Raising a lower bound with T1 and T2 operators, a few at a time: two C–C π bonds of silylacetylene with its C1–C2 bond stretched to 3.05 Å

Silylacetylene (C₂H₄Si, SMILES C#C[SiH3], with its heavy atoms numbered from the left), with its C1–C2 bond stretched from 1.20 to 3.05 Å. Its heavy atoms lie along y. We keep 4 electrons in 4 localized RHF/def2-SVP orbitals, and freeze the other 26. Filled in the mean field: 1 = πx(C1–C2), 2 = πz(C1–C2). Empty: 3 = πz*(C1–C2), 4 = πx*(C1–C2).

Let a_p and b_p remove an up and a down electron from orbital p, and E_pq = a_p†a_q + b_p†b_q. Then H = Σ h_pq E_pq + ½ Σ (pq|rs) (E_pq E_rs − δ_qr E_ps) is defined by these rounded integrals, with h_pq = h_qp and (pq|rs) = (qp|rs) = (rs|pq). Any others are set to zero. That can drop small repulsion integrals. With that and the rounding, this H is only a model of the active space. Energies are in millihartree.
h11 = −1332, h22 = −1332, h33 = −985, h44 = −985, h14 = 224, h23 = 224
(11|11) = 390, (11|22) = 357, (11|33) = 261, (11|44) = 277, (22|22) = 390, (22|33) = 277, (22|44) = 261, (33|33) = 473, (33|44) = 429, (44|44) = 473
(12|12) = 16, (13|13) = 8, (14|14) = 112, (23|23) = 112, (24|24) = 8, (34|34) = 22
(11|14) = −84, (11|23) = −73, (22|14) = −73, (22|23) = −84, (33|14) = 84, (33|23) = 98, (44|14) = 98, (44|23) = 84
(12|13) = −6, (12|24) = −6, (12|34) = 8, (13|24) = 8, (13|34) = 7, (14|23) = 96, (24|34) = 7

E₀ is the lowest energy of this finite-basis H for N↑ = 2 up and N↓ = 2 down electrons. Write u_p = a_p†a_p and d_p = b_p†b_p for the occupations. ⟨H⟩ is linear in the moments, the expectation values of normal-ordered products, which make up the reduced density matrices (RDMs). As H is real, we can take the state to be real, so that a product and its adjoint have the same moment. We also average every state over exchanging up and down, so that ⟨d1⟩ = ⟨u1⟩ and so on. Minimizing ⟨H⟩ over all values of the moments that meet a chosen set of necessary conditions is a semidefinite program, and gives a lower bound (the variational 2-RDM method, or bootstrap).

The N-representability conditions that we impose are:
- Sum rules: ⟨(N↑ − 2)X⟩ = ⟨(N↓ − 2)X⟩ = 0, where X is 1, a_p†a_q or b_p†b_q.
- The square O†O has ⟨O†O⟩ ≥ 0 for every real combination O of the operators in a chosen basis, so that their moment matrix ⟨A†B⟩ is positive semidefinite. It has a block for each way of changing N↑ and N↓, up to exchanging them: a†a (with b†b and 1), a†b, aa, ba, a†a†, a†b†, a and a†. Complete blocks give the P (pair), Q (hole pair) and G (particle–hole) conditions.

For a cubic operator O, the three-body terms cancel in the anticommutator {O†, O} = O†O + OO†, which we take as its square. So ⟨{O†, O}⟩ ≥ 0 is one more condition on the same moments (Erdahl). Cubic operators in the basis get blocks of their own, with entries ⟨{A†, B}⟩. The blocks are a†aa (with b†ba) and b†aa, which if complete give the T2 condition, and aaa and baa, which give T1. As in the T2′ condition, block a†aa can also take linear operators L′ and L″, through ⟨(O + L′)†(O + L′) + (O + L″)(O + L″)†⟩ ≥ 0. We still write this as ⟨{O†, O}⟩, counting L′ and L″ among O's terms and marking them, as in a1′ and a1″.

This H is small enough to diagonalize, so we do that first. To make a trial state, we take the main kets of the exact lowest state, and optimize and round their amplitudes. This trial state, which we don't normalize, gives an upper bound. In its kets, pq creates the singlet pair a_p†b_q† + a_q†b_p†, and pp creates a_p†b_p†.
ψ = 500|11 22⟩ − 150|11 33⟩ − 150|22 44⟩ − 131|14 23⟩ + 95|14 33⟩ + 95|23 44⟩ + 78|11 23⟩ + 78|14 22⟩ − 50|33 44⟩ + 7|12 34⟩
Its energy is U ≈ −3319.017, and its correlation energy, counted from its first ket, is 167. The orbitals hold 1.56, 1.56, 0.44 and 0.44 electrons. By the gap we mean U minus the lower bound, and by a gain or loss a rise or fall of the lower bound. We also use E₀ to judge our progress and decide when to stop.

We start with every linear and quadratic operator in the basis. The bound is then −3321.878.

At each step we look for single operators or small groups that would rule out the current minimizer, and shortlist them, mainly by cheap estimates that use ψ. We try each candidate by solving again, and keep the one that raises the bound most per operator. Those that we show or work through are picked afterwards: the winner, and a sample that favours large gains and violations. Choices are made before rounding, and ties or very near ties are broken arbitrarily. Gains, losses and computed bounds follow from the rounded gaps, so a very small gain or loss shows as zero. Moments, matrix entries, weights and other diagnostics are each rounded from unrounded values, so they can disagree in the last digits, or show as zero when small. Numbers are computed in floating point unless they are called proved. Proved bounds are rounded outwards, and the windows between them come from the printed numbers, as do percentages. By the minimizer we mean the optimal moments, taken near their analytic centre if they aren't unique.

The dual solution is a certificate: it writes ⟨H⟩ as the bound plus nonnegative terms, such as weighted squares. A term's slack is its value in ψ, so the slacks add up to the gap and show where the bound, or ψ, falls short. In a tight certificate, an operator's square can therefore have a large weight only if the operator nearly annihilates ψ. A certificate's split into squares isn't unique, so squares that we quote in different places can come from different splits.

Step 1. The gap is 2.861. We try 28 candidates, and show 5.
Terms with most slack, taking at most one from each block: the square of u3 + u4 + d3 + d4 + … with weight 112 has 1.7.
Gains from some candidates: b1†a2a1, b4†a2a1 and b4†a3a1 → 0.002; b1†a2a1, b4†a2a1, b4†a3a1 and b4†a4a2 → 0.003; b2†a2a1, b3†a2a1, b3†a3a1 and b3†a4a2 → 0.003; b3a3a1, b3a4a2, b2a4a3 and b3a4a3 → 0.003; b3a4a1 and b3a3a2 → 0.000.
A larger group can help where its members can't. So when progress is slow, we may also add many of a block's operators at once, and repeatedly drop those that the certificate needs least. Of the groups along the way that are small enough for one step (never over 14) and keep over 15% of the gain that the pruning starts with, we take the one that gains most per operator. Blocks that are hardly violated or lack fewer than four operators are left out. A dash means that the operators added gain too little to be worth pruning, or that pruning left no such group. In block a†aa the pruning starts from only 64 of the missing operators.
block | lowest eigenvalue if complete | missing operators | gain from all | group left by pruning | its gain | per operator
a†aa | −0.024 | 96 | 1.880 | a1†a4a3, a4†a3a1, u4a3, b1†b4a3, b2†b3a3, b3†b2a2, b3†b2a3, d3a3, b4†b1a3, d4a3, a2′, a3′, a2″, a3″ | 0.409 | 0.029
b†aa | −0.0016 | 24 | 0.012 | – | – | –
baa | −0.0016 | 24 | 0.012 | – | – | –
We keep a1†a4a3, a4†a3a1, u4a3, b1†b4a3, b2†b3a3, b3†b2a2, b3†b2a3, d3a3, b4†b1a3, d4a3, a2′, a3′, a2″ and a3″.

If a square averages to −v at the minimizer, forcing it up to zero should raise the bound by about kv²/2, where k is its stiffness. A new operator often gains more than that, since it allows other squares too. One extra solve gives the stiffness of every square: 1/k = gᵀ(∇²Φ)⁻¹g, where g is the gradient of that average with respect to the independent moments, and Φ = −μ Σ log det is the interior-point solver's barrier, summed over the blocks and scalar inequalities, at the central path's point with μ = gap/200.

Step 2. The gap is 2.452. We try 36 candidates, and show 8.
Slack in each block or other part of the certificate, leaving out any that rounds to zero: a†a 1.41, a†b 0.22, aa 0.04, ba 0.21, a†a† 0.04, a†b† 0.23, a†aa 0.30.
add | lowest eigenvector of the enlarged matrix | eigenvalue −v | eigenvector's square in ψ | k | kv²/2 | gain
u3a2 | 0.5 d3a3 − 0.4 u3a2 + 0.4 d4a3 + 0.3 u4a3 + … | −0.0044 | 0.0047 | 13000 | 0.13 | 0.332
b1†b2a1 | 0.5 d3a3 − 0.4 a2″ + 0.4 d4a3 − 0.2 b1†b2a1 + … | −0.0043 | 0.0068 | 9200 | 0.085 | 0.196
b1†b2a1, b1†b3a1, b1†b3a4 | 0.5 d3a3 − 0.4 a2″ + 0.4 d4a3 + 0.3 u4a3 + … | −0.0078 | 0.010 | 2500 | 0.076 | 0.234
b1†b3a1 | 0.5 d3a3 − 0.4 a2″ + 0.4 d4a3 − 0.08 b1†b3a1 + … | −0.00053 | 0.0043 | 76000 | 0.011 | 0.036
d1a2 | 0.4 d3a3 + 0.4 b4†b1a3 − 0.4 a2″ + 0.2 d1a2 + … | −0.0017 | 0.0032 | 11000 | 0.016 | 0.087
b4†b1a2 | 0.4 d3a3 + 0.4 d4a3 + 0.3 b3†b2a3 + 0.08 b4†b1a2 + … | −0.0022 | 0.0047 | 12000 | 0.029 | 0.074
d4a2 | 0.5 d3a3 + 0.4 d4a3 + 0.4 b4†b1a3 − 0.2 d4a2 + … | −0.0015 | 0.0036 | 20000 | 0.023 | 0.074
b4†b2a4 | 0.5 a2″ − 0.4 d3a3 − 0.4 d4a3 − 0.2 b4†b2a4 + … | −0.0055 | 0.0073 | 4400 | 0.067 | 0.157
We keep u3a2, which takes two electrons from πz(C1–C2) and πz*(C1–C2) and puts one into πz*(C1–C2).

Step 3. The gap is 2.120. We try 39 candidates, and show 10.
Terms with most slack: the square of u4 + d4 + 0.99 u3 + 0.99 d3 + … with weight 88 has 1.1; the square of d3a3 + 0.88 d4a3 + 0.82 u4a3 − 0.64 u3a2 + … with weight 34 has 0.37.
The minimizer has ⟨u3d3⟩ = 0.089 (0.100 in ψ). For A = b3a3a2,
⟨{A†, A}⟩ = 1 − ⟨u2⟩ − 2⟨u3⟩ + ⟨u2u3⟩ + ⟨u2d3⟩ + ⟨u3d3⟩ = −0.0048
So O = A has ⟨{O†, O}⟩ = −0.0048, against 0 in ψ.
Adding b3a3a2 would give the enlarged matrix the lowest eigenvalue −0.0048, whose eigenvector's square has stiffness 1000, which suggests a gain of 0.012. It gains 0.036.
Other candidates:
add | eigenvector | −v | in ψ | k | kv²/2 | gain
u1a2 | 0.5 d3a3 + 0.4 d4a3 + 0.4 u4a3 + 0.1 u1a2 + … | −0.00066 | 0.0027 | 130000 | 0.028 | 0.050
b1†b2a1 | 0.4 a2″ − 0.4 d3a3 − 0.4 d4a3 + 0.2 b1†b2a1 + … | −0.0034 | 0.0054 | 8900 | 0.051 | 0.175
b1†b2a1, b1†b3a1, b1†b3a4 | 0.4 d3a3 − 0.4 a2″ + 0.4 d4a3 + 0.3 u4a3 + … | −0.0069 | 0.0087 | 2900 | 0.069 | 0.229
b1†b2a1, d2a2, d3a2 | 0.4 a2′ + 0.4 d3a3 + 0.3 d4a3 + 0.3 u4a3 + … | −0.0057 | 0.0067 | 5100 | 0.083 | 0.243
b1†b2a4 | 0.5 d3a3 + 0.4 d4a3 + 0.4 u4a3 − 0.03 b1†b2a4 + … | −0.00019 | 0.0024 | 330000 | 0.006 | 0.023
d2a3 | 0.4 d4a3 + 0.4 u4a3 − 0.3 u3a2 − 0.2 d2a3 + … | −0.00053 | 0.0024 | 74000 | 0.010 | 0.045
b4†b3a1 | 0.4 a2″ − 0.4 d3a3 − 0.4 d4a3 − 0.1 b4†b3a1 + … | −0.0024 | 0.0037 | 12000 | 0.035 | 0.148
b4†b2a4 | 0.4 d3a3 − 0.4 a2″ + 0.4 d4a3 + 0.2 b4†b2a4 + … | −0.0033 | 0.0054 | 6600 | 0.036 | 0.147
b3†a4a1 | b3†a4a1 | −0.0048 | 0 | 1000 | 0.012 | 0.036
We keep b1†b2a1, which takes two electrons from πx(C1–C2) and πz(C1–C2) and puts one into πx(C1–C2).

Step 4. The gap is 1.945. We try 41 candidates, and show 9.
The minimizer has ⟨u4⟩ = 0.228 (0.219 in ψ) and ⟨u1d4⟩ = 0.112 (0.119 in ψ). For A = b4a4a1,
⟨{A†, A}⟩ = 1 − ⟨u1⟩ − 2⟨u4⟩ + ⟨u1u4⟩ + ⟨u1d4⟩ + ⟨u4d4⟩ = −0.00038
So O = A has ⟨{O†, O}⟩ = −0.00038, against 0 in ψ.
Adding b4a4a1 would give eigenvalue −0.00038 and stiffness 900, so we expect less than 0.001. It gains 0.001.
Other candidates:
add | eigenvector | −v | in ψ | k | kv²/2 | gain
u4a2 | 0.5 d3a3 + 0.4 d4a3 + 0.4 u4a3 − 0.1 u4a2 + … | −0.00078 | 0.0027 | 83000 | 0.025 | 0.051
b1†b2a4 | 0.5 d3a3 + 0.4 d4a3 + 0.4 u4a3 − 0.04 b1†b2a4 + … | −0.00033 | 0.0024 | 160000 | 0.009 | 0.035
b2†b1a1 | 0.5 d3a3 + 0.4 d4a3 + 0.4 u4a3 − 0.03 b2†b1a1 + … | −0.00017 | 0.0023 | 190000 | 0.003 | 0.016
b4†b1a2 | 0.5 d4a3 + 0.4 d3a3 + 0.3 u4a3 + 0.08 b4†b1a2 + … | −0.0025 | 0.0036 | 12000 | 0.038 | 0.098
b2†a4a1, b3†a4a1 | 0.9 b3†a4a1 − 0.4 b2†a4a1 | −0.0063 | 0 | 840 | 0.017 | 0.037
b3†a4a1 | b3†a4a1 | −0.0040 | 0 | 860 | 0.007 | 0.019
b2a3a2, b3a3a2 | 0.9 b3a3a2 − 0.4 b2a3a2 | −0.0063 | 0 | 840 | 0.017 | 0.037
b3a3a2 | b3a3a2 | −0.0040 | 0 | 860 | 0.007 | 0.019
We keep b4†b1a2, which takes two electrons from πx(C1–C2) and πz(C1–C2) and puts one into πx*(C1–C2).

Step 5. The gap is 1.847. We try 36 candidates, and show 6.
The minimizer has ⟨u3⟩ = 0.226 (0.219 in ψ) and ⟨u3d3⟩ = 0.092 (0.100 in ψ). For A = b3a3a2,
⟨{A†, A}⟩ = 1 − ⟨u2⟩ − 2⟨u3⟩ + ⟨u2u3⟩ + ⟨u2d3⟩ + ⟨u3d3⟩ = −0.0038
So O = A has ⟨{O†, O}⟩ = −0.0038, against 0 in ψ.
Adding b3a3a2 would give eigenvalue −0.0038 and stiffness 830, so we expect 0.006. It gains 0.014.
Other candidates:
add | eigenvector | −v | in ψ | k | kv²/2 | gain
u1a2 | 0.5 d3a3 + 0.4 d4a3 + 0.4 u4a3 + 0.09 u1a2 + … | −0.00027 | 0.0022 | 190000 | 0.007 | 0.016
b4†b2a1 | 0.4 d4a3 + 0.4 d3a3 + 0.4 u4a3 + 0.07 b4†b2a1 + … | −0.0022 | 0.0040 | 15000 | 0.036 | 0.106
b2†a4a1, b3†a4a1 | 0.9 b3†a4a1 − 0.4 b2†a4a1 | −0.0059 | 0 | 820 | 0.014 | 0.027
b3†a4a1 | b3†a4a1 | −0.0038 | 0 | 830 | 0.006 | 0.014
b2a3a2, b3a3a2 | 0.9 b3a3a2 − 0.4 b2a3a2 | −0.0059 | 0 | 820 | 0.014 | 0.027
We keep b4†b2a1, which takes two electrons from πx(C1–C2) and πz(C1–C2) and puts one into πx*(C1–C2).

Step 6. The gap is 1.741. We try 36 candidates, and show 9.
Slack by part: a†a 1.00, a†b 0.02, ba 0.11, a†b† 0.19, a†aa 0.42.
The minimizer has ⟨u1d3⟩ = 0.146 (0.127 in ψ). For A = b3†a4a1,
⟨{A†, A}⟩ = ⟨u3⟩ + ⟨u1u4⟩ − ⟨u1d3⟩ − ⟨u3d4⟩ = −0.0044
So O = A has ⟨{O†, O}⟩ = −0.0044, against 0 in ψ.
Adding b3†a4a1 would give eigenvalue −0.0044 and stiffness 830, so we expect 0.008. It gains 0.019.
Other candidates:
add | eigenvector | −v | in ψ | k | kv²/2 | gain
u1a2 | 0.4 d3a3 + 0.4 d4a3 + 0.4 u4a3 + 0.09 u1a2 + … | −0.00030 | 0.0024 | 190000 | 0.009 | 0.016
u4a2 | 0.4 d3a3 + 0.4 d4a3 + 0.4 u4a3 − 0.09 u4a2 + … | −0.00030 | 0.0024 | 170000 | 0.008 | 0.016
u4a2, b2†b3a2 | 0.4 d4a3 + 0.4 u4a3 + 0.4 d3a3 − 0.2 a4†a3a1 + … | −0.0012 | 0.0028 | 31000 | 0.022 | 0.089
d1a2 | 0.4 d3a3 + 0.4 d4a3 + 0.4 u4a3 + 0.1 d1a2 + … | −0.00053 | 0.0024 | 81000 | 0.011 | 0.030
b1†b2a4 | 0.4 d4a3 + 0.4 d3a3 + 0.4 u4a3 − 0.08 b1†b2a4 + … | −0.00078 | 0.0027 | 110000 | 0.033 | 0.082
b2†b3a2 | 0.4 d4a3 + 0.4 d3a3 + 0.4 u4a3 − 0.06 b2†b3a2 + … | −0.00033 | 0.0020 | 400000 | 0.022 | 0.053
d2a3 | 0.4 d4a3 + 0.4 u4a3 + 0.4 a3′ − 0.3 d2a3 + … | −0.00067 | 0.0020 | 26000 | 0.006 | 0.044
b3a3a2 | b3a3a2 | −0.0044 | 0 | 830 | 0.008 | 0.019
We keep b1†b2a4, which takes two electrons from πz(C1–C2) and πx*(C1–C2) and puts one into πx(C1–C2).

Step 7. The gap is 1.659. We try 34 candidates, and show 5.
Gains from some candidates: b1†b3a4 → 0.068; b2†b3a2 → 0.056; d2a3 → 0.023; b3†a4a1 → 0.022; b2a3a2 and b3a3a2 → 0.037.
We again add many operators at once and prune them. In block a†aa the pruning starts from only 64 of the missing operators.
block | lowest eigenvalue if complete | missing operators | gain from all | group left by pruning | its gain | per operator
a†aa | −0.011 | 77 | 0.678 | a1†a4a2, a4†a2a1, d2a2, b2†b3a2 | 0.127 | 0.032
b†aa | −0.0080 | 24 | 0.069 | – | – | –
baa | −0.0080 | 24 | 0.069 | – | – | –
We keep b1†b3a4, which takes two electrons from πz*(C1–C2) and πx*(C1–C2) and puts one into πx(C1–C2).

Step 8. The gap is 1.591. We try 33 candidates, and show 8.
The minimizer has ⟨u3⟩ = 0.227 (0.219 in ψ) and ⟨u3d3⟩ = 0.090 (0.100 in ψ). For A = b3a3a2,
⟨{A†, A}⟩ = 1 − ⟨u2⟩ − 2⟨u3⟩ + ⟨u2u3⟩ + ⟨u2d3⟩ + ⟨u3d3⟩ = −0.0038
So O = A has ⟨{O†, O}⟩ = −0.0038, against 0 in ψ.
Adding b3a3a2 would give eigenvalue −0.0038 and stiffness 770, so we expect 0.006. It gains 0.022.
Other candidates:
add | eigenvector | −v | in ψ | k | kv²/2 | gain
d1a2 | 0.4 d4a3 + 0.4 d3a3 + 0.4 u4a3 + 0.1 d1a2 + … | −0.00064 | 0.0021 | 73000 | 0.015 | 0.042
d1a3 | 0.6 d4a3 − 0.4 a3″ + 0.3 d3a3 + 0.3 d1a3 + … | −0.00022 | 0.00093 | 62000 | 0.002 | 0.015
b2†b3a2 | 0.4 d4a3 + 0.4 d3a3 + 0.4 u4a3 − 0.05 b2†b3a2 + … | −0.00030 | 0.0018 | 270000 | 0.012 | 0.050
b2†b1a4 | 0.4 d4a3 + 0.4 d3a3 + 0.4 u4a3 − 0.017 b2†b1a4 + … | −0.000030 | 0.0019 | 910000 | <0.001 | 0.005
d4a2 | 0.4 d4a3 + 0.4 d3a3 + 0.4 u4a3 − 0.04 d4a2 + … | −0.000074 | 0.0019 | 440000 | 0.001 | 0.007
b2†a3a2 | b2†a3a2 | −0.0020 | 0.00023 | 640 | 0.001 | 0.004
b3†a4a1 | b3†a4a1 | −0.0038 | 0 | 770 | 0.006 | 0.022
We keep b2†b3a2, which takes two electrons from πz(C1–C2) and πz*(C1–C2) and puts one into πz(C1–C2).

Step 9. The gap is 1.541. We try 36 candidates, and show 7.
The minimizer has ⟨u4⟩ = 0.225 (0.219 in ψ) and ⟨u1d4⟩ = 0.110 (0.119 in ψ). For A = b4a4a1,
⟨{A†, A}⟩ = 1 − ⟨u1⟩ − 2⟨u4⟩ + ⟨u1u4⟩ + ⟨u1d4⟩ + ⟨u4d4⟩ = −0.0008
So O = A has ⟨{O†, O}⟩ = −0.00080, against 0 in ψ.
Adding b4a4a1 would give eigenvalue −0.00077 and stiffness 780, so we expect less than 0.001. It gains 0.002.
Other candidates:
add | eigenvector | −v | in ψ | k | kv²/2 | gain
a1†a4a2 | 0.5 u4a3 + 0.4 d4a3 + 0.4 d3a3 + 0.1 a1†a4a2 + … | −0.00092 | 0.0019 | 31000 | 0.013 | 0.044
d1a2 | 0.4 d4a3 + 0.4 u4a3 + 0.4 d3a3 + 0.1 d1a2 + … | −0.0012 | 0.0020 | 29000 | 0.021 | 0.065
d2a3 | 0.5 a3′ − 0.4 d2a3 + 0.4 d4a3 + 0.3 u4a3 + … | −0.00040 | 0.0011 | 12000 | 0.001 | 0.010
b3†a4a1 | b3†a4a1 | −0.0037 | 0 | 790 | 0.005 | 0.019
b2a4a1, b3a4a1 | 0.9 b2a4a1 + 0.4 b3a4a1 | −0.0035 | 0.00023 | 600 | 0.004 | 0.005
b3a3a2 | b3a3a2 | −0.0037 | 0 | 790 | 0.005 | 0.019
We keep d1a2, which takes two electrons from πx(C1–C2) and πz(C1–C2) and puts one into πx(C1–C2).

Step 10. The gap is 1.476. We try 53 candidates, and show 9.
Terms with most slack: the square of u3 + d3 + 0.99 u4 + 0.99 d4 + … with weight 76 has 0.82; the square of d4a3 + 0.95 d3a3 + 0.88 u4a3 + 0.59 b3†b2a3 + … with weight 49 has 0.38.
The minimizer has ⟨u1d3⟩ = 0.143 (0.127 in ψ). For A = b1†a3a2, B = b2†a3a1 and C = b2†a4a2,
⟨{A†, A}⟩ = ⟨u1⟩ − ⟨u1d2⟩ − ⟨u1d3⟩ + ⟨u2u3⟩ = 0.0000
⟨{A†, B}⟩ = −⟨a1†b1†b2a2⟩ = −0.0106, ⟨{B†, B}⟩ = ⟨u2⟩ + ⟨u1u3⟩ − ⟨u1d2⟩ − ⟨u2d3⟩ = 0.144
⟨{A†, C}⟩ = −⟨a1†b4†b3a2⟩ = 0.0058, ⟨{B†, C}⟩ = ⟨a1†a3†a4a2⟩ = −0.131, ⟨{C†, C}⟩ = ⟨u2⟩ + ⟨u2u4⟩ − ⟨u2d2⟩ − ⟨u2d4⟩ = 0.15
So O = A + 0.2B + 0.1C has ⟨{O†, O}⟩ = −0.0011, against 0.0016 in ψ.
Adding b1†a3a2, b2†a3a1 and b2†a4a2 would give eigenvalue −0.0012 and stiffness 700, so we expect 0.001. They gain 0.003, though none of them helps alone.
Other candidates:
add | eigenvector | −v | in ψ | k | kv²/2 | gain
a1†a4a2 | 0.5 u4a3 + 0.4 d4a3 + 0.4 d3a3 + 0.1 a1†a4a2 + … | −0.00074 | 0.0016 | 27000 | 0.007 | 0.026
b1†b3a1 | 0.7 a2″ − 0.4 u3a2 − 0.3 d4a3 − 0.1 b1†b3a1 + … | −0.00022 | 0.00065 | 2200 | <0.001 | 0.004
b2†b1a1 | 0.7 a2″ − 0.4 u3a2 − 0.3 d4a3 + 0.05 b2†b1a1 + … | −0.00042 | 0.0011 | 2600 | <0.001 | 0.019
b4†b2a4 | 0.5 u3a2 − 0.5 a2″ − 0.5 b4†b2a4 − 0.5 b1†b2a1 + … | −0.00082 | 0.00016 | 400 | <0.001 | 0.002
b1†a2a1, b3†a4a1, b4†a3a1 | b3†a4a1 − 0.2 b1†a2a1 − 0.1 b4†a3a1 | −0.0011 | 0.00043 | 780 | <0.001 | 0.002
b2a3a1, b1a4a1, b2a4a2 | b1a4a1 − 0.2 b2a4a2 − 0.1 b2a3a1 | −0.0012 | 0.00064 | 700 | 0.001 | 0.003
b1a4a1, b1a3a2, b2a4a2 | 0.9 b1a4a1 − 0.3 b1a3a2 − 0.1 b2a4a2 | −0.00087 | 0.0011 | 600 | <0.001 | 0.002
b3a3a2, b1a4a3 | b3a3a2 − 0.05 b1a4a3 | −0.00071 | 0.00033 | 740 | <0.001 | 0.001
We keep a1†a4a2, which takes two electrons from πz(C1–C2) and πx*(C1–C2) and puts one into πx(C1–C2).

At step 10 we also tried adding many operators at once and pruning them, but got no better small group. With 23 operators added, the bound is −3320.467 and the gap is 1.450. We stop here, after trying two more steps and undoing them, because they gain little per operator. The first one's best candidate, u1a2, would gain only 0.021. Adding many operators at once and pruning them gives no better small group.

To judge what completing one block would gain, we can add up kv²/2 over the negative eigenvectors that it would have at the last minimizer:
block | lowest eigenvalue | Σ kv²/2 | gain
a†aa | −0.010 | 0.082 | 0.469
b†aa | −0.0045 | 0.021 | 0.037
aaa | 0 | 0 | 0.000
baa | −0.0045 | 0.021 | 0.037
Completing every cubic block would leave a gap of 0.981.

To see which of the first 9 choices still matter, we take each out of the final basis in turn:
operators | gain when added | loss if removed now
a1†a4a3, a4†a3a1, u4a3, b1†b4a3, b2†b3a3, b3†b2a2, b3†b2a3, d3a3, b4†b1a3, d4a3, a2′, a3′, a2″, a3″ | 0.409 | 1.411
u3a2 | 0.332 | 0.497
b1†b2a1 | 0.175 | 0.119
b4†b1a2 | 0.098 | 0.223
b4†b2a1 | 0.106 | 0.246
b1†b2a4 | 0.082 | 0.165
b1†b3a4 | 0.068 | 0.068
b2†b3a2 | 0.050 | 0.083
d1a2 | 0.065 | 0.047

The sum-of-squares certificate for the conditions that we chose, rounded to rational numbers and verified in exact arithmetic, proves E₀ ≥ −3320.467. These are some of its main squares:
weight | operator | slack
77 | d3 + 0.99 u3 + 0.97 d4 + 0.96 u4 + … | 0.79
76 | b3a3 + 0.4 b3a2 + 0.4 b2a3 + 0.27 b4a4 + … | 0.02
58 | a1†b1† − 0.42 a1†b4† − 0.42 a4†b1† + 0.26 a2†b2† + … | 0.11
45 | b4a4 + 0.41 b4a1 + 0.41 b1a4 + 0.21 b1a1 + … | 0.05
22 | b4a3 + b3a4 + 0.51 b4a2 + 0.51 b2a4 + … | 0.01
47 | d4a3 + 0.98 d3a3 + 0.92 u4a3 + 0.6 b3†b2a3 + … | 0.40

With the trial state, we have proved −3320.467 ≤ E₀ ≤ −3319.016, a window of 1.451, or 0.87% of ψ's correlation energy. Our earlier diagonalization gave E₀ ≈ −3319.052, so the lower bound is off by 1.415 and the upper by 0.036.